The order of the levels of a one-electron model of Se

In the continuum in three dimensions, H = −½∇² + V(r) in atomic units, with V(r) = −(1 + 33/(1 + 3.1(e^(1.4r) − 1)))/r. The parameters are round model values. A level's label starts with its number of radial nodes plus ℓ + 1. In what order do the bound levels come, as 34 spin-½ particles fill them, and how short a proof does each step have?

Bounds are rounded outwards (lower ones down, upper ones up), and each staircase's heights away from the curve that it bounds, sometimes with an extra margin. Gaps between levels come from the printed numbers.

At a fixed energy ε, w = √r times the radial function obeys w″ = Qw in the variable ln r, with Q = (ℓ + ½)² + 2r²(V − ε). By Sturm's theorem its zeros count the sector's levels below ε, and raising Q can only remove zeros. So a staircase above Q can prove that one level is below ε, and a staircase below Q that the next is above. The table lists consecutive levels from a validated integration, leaving out the deepest, with the running number of states. It then gives the gap to the next level, between the middles of their intervals and relative to the lower one's binding energy, a separating ε, and the fewest steps found for the two staircases, with at most 60 each and round radii.

level | E between | states | gap | ε | steps
2s | −57.14 and −57.13 | 4 | 10% | – | none found
2p | −51.44 and −51.43 | 10 | 85% | −30 | 7 + 6
3s | −7.920 and −7.919 | 12 | 25% | – | none found
3p | −5.921 and −5.920 | 18 | 62% | −3.4 | 15 + 9
3d | −2.260 and −2.259 | 28 | 70% | −1.5 | 16 + 18
4s | −0.6763 and −0.6762 | 30 | 55% | −0.41 | 32 + 41
4p | −0.3027 and −0.3026 | 36 | 61% | −0.17 | 20 + 21
5s | −0.1191 and −0.1190 | 38 | 34% | – | none found
5p | −0.07873 and −0.07872 | 44 | 27% | – | none found
4d | −0.05769 and −0.05768 | 54 | – | – | –
In this model the 34 particles leave two places free in 4p.

Two of these pairs of staircases are written out below. On a step of height ±k², let a be k times its length in ln r. Then y = w′/w becomes k(y + k tanh a)/(k + y tanh a) for +k², and k(y − k tan a)/(k + y tan a) for −k². A finite first step starts w at y = k, and the last step adds a zero if it's entered with y < −k. A wall is an infinitely high step, which starts w at zero or ends the count. Each row gives the radius where a step ends, its height (proved in interval arithmetic), a, the new y and the zeros so far. The proof itself uses unrounded a and y.

For 3p < −3.4, Q = 2.25 − 2r + 6.8r² − 660r/(31e^(1.4r) − 21), and a staircase above Q must give at least two zeros:
r | height | a | y | zeros
0.023 | 2.26 | – | 1.503 | 0
0.039 | 0.83 | 0.4811 | 1.099 | 0
0.054 | −0.01 | 0.03254 | 0.8073 | 0
0.069 | −0.7 | 0.2051 | 0.5274 | 0
0.088 | −1.32 | 0.2795 | 0.1747 | 0
0.11 | −2 | 0.3156 | −0.2759 | 0
0.14 | −2.67 | 0.3941 | −1.027 | 0
0.26 | −3.42 | 1.145 | 22.74 | 1
0.49 | −5.07 | 1.427 | 0.1018 | 1
0.6 | −4.29 | 0.4195 | −0.8042 | 1
0.73 | −2.98 | 0.3385 | −1.689 | 1
0.88 | −1.05 | 0.1915 | −2.774 | 1
1.15 | 3.29 | 0.4854 | −6.296 | 1
1.95 | 21.38 | 2.442 | 5.105 | 2
∞ | wall | – | – | 2

For 3d > −3.4, Q = 6.25 − 2r + 6.8r² − 660r/(31e^(1.4r) − 21), and a staircase below Q must give no zeros:
r | height | a | y | zeros
0.094 | 1.8 | – | 1.342 | 0
0.14 | 0.57 | 0.3007 | 1.028 | 0
0.185 | −0.26 | 0.1421 | 0.7415 | 0
0.24 | −0.92 | 0.2497 | 0.4151 | 0
0.56 | −1.43 | 1.013 | −0.9652 | 0
0.71 | −0.62 | 0.1869 | −1.450 | 0
0.92 | 0.79 | 0.2303 | −1.980 | 0
1.35 | 3.52 | 0.7195 | −2.359 | 0
∞ | 11.1 | – | k ≈ 3.332 | 0

For 3d < −1.5, Q = 6.25 − 2r + 3r² − 660r/(31e^(1.4r) − 21), and a staircase above Q must give at least one zero:
r | height | a | y | zeros
0.074 | 6.26 | – | 2.502 | 0
0.115 | 2.47 | 0.6929 | 1.762 | 0
0.15 | 1.14 | 0.2837 | 1.413 | 0
0.18 | 0.28 | 0.09648 | 1.165 | 0
0.21 | −0.3 | 0.08443 | 0.9477 | 0
0.245 | −0.76 | 0.1344 | 0.7235 | 0
0.285 | −1.18 | 0.1643 | 0.4894 | 0
0.34 | −1.54 | 0.2190 | 0.1960 | 0
0.55 | −1.84 | 0.6524 | −0.7568 | 0
0.65 | −1.44 | 0.2005 | −1.148 | 0
0.76 | −0.82 | 0.1416 | −1.558 | 0
0.9 | 0.16 | 0.06763 | −2.078 | 0
1.1 | 1.81 | 0.2700 | −2.906 | 0
1.45 | 5.21 | 0.6306 | −5.648 | 0
2.6 | 19.86 | 2.602 | 4.892 | 1
∞ | wall | – | – | 1

For 4s > −1.5, Q = 0.25 − 2r + 3r² − 660r/(31e^(1.4r) − 21), and a staircase below Q must give at most three zeros:
r | height | a | y | zeros
0.00175 | 0.13 | – | 0.3606 | 0
0.004 | −0.02 | 0.1169 | 0.2647 | 0
0.0068 | −0.2 | 0.2373 | 0.1369 | 0
0.01 | −0.41 | 0.2469 | −0.02324 | 0
0.014 | −0.65 | 0.2713 | −0.2495 | 0
0.019 | −0.95 | 0.2976 | −0.5952 | 0
0.0265 | −1.37 | 0.3894 | −1.359 | 0
0.038 | −1.97 | 0.5059 | −4.610 | 0
0.088 | −4.04 | 1.688 | 0.6088 | 1
0.115 | −4.87 | 0.5905 | −0.7347 | 1
0.155 | −5.83 | 0.7207 | −3.897 | 1
0.8 | −8.03 | 4.651 | 2.341 | 3
0.99 | −6.57 | 0.5462 | 0.5033 | 3
1.2 | −5.14 | 0.4361 | −0.5014 | 3
1.45 | −3.28 | 0.3427 | −1.273 | 3
1.75 | −0.8 | 0.1682 | −1.880 | 3
2.35 | 2.52 | 0.4680 | −2.457 | 3
∞ | 10.2 | – | k ≈ 3.194 | 3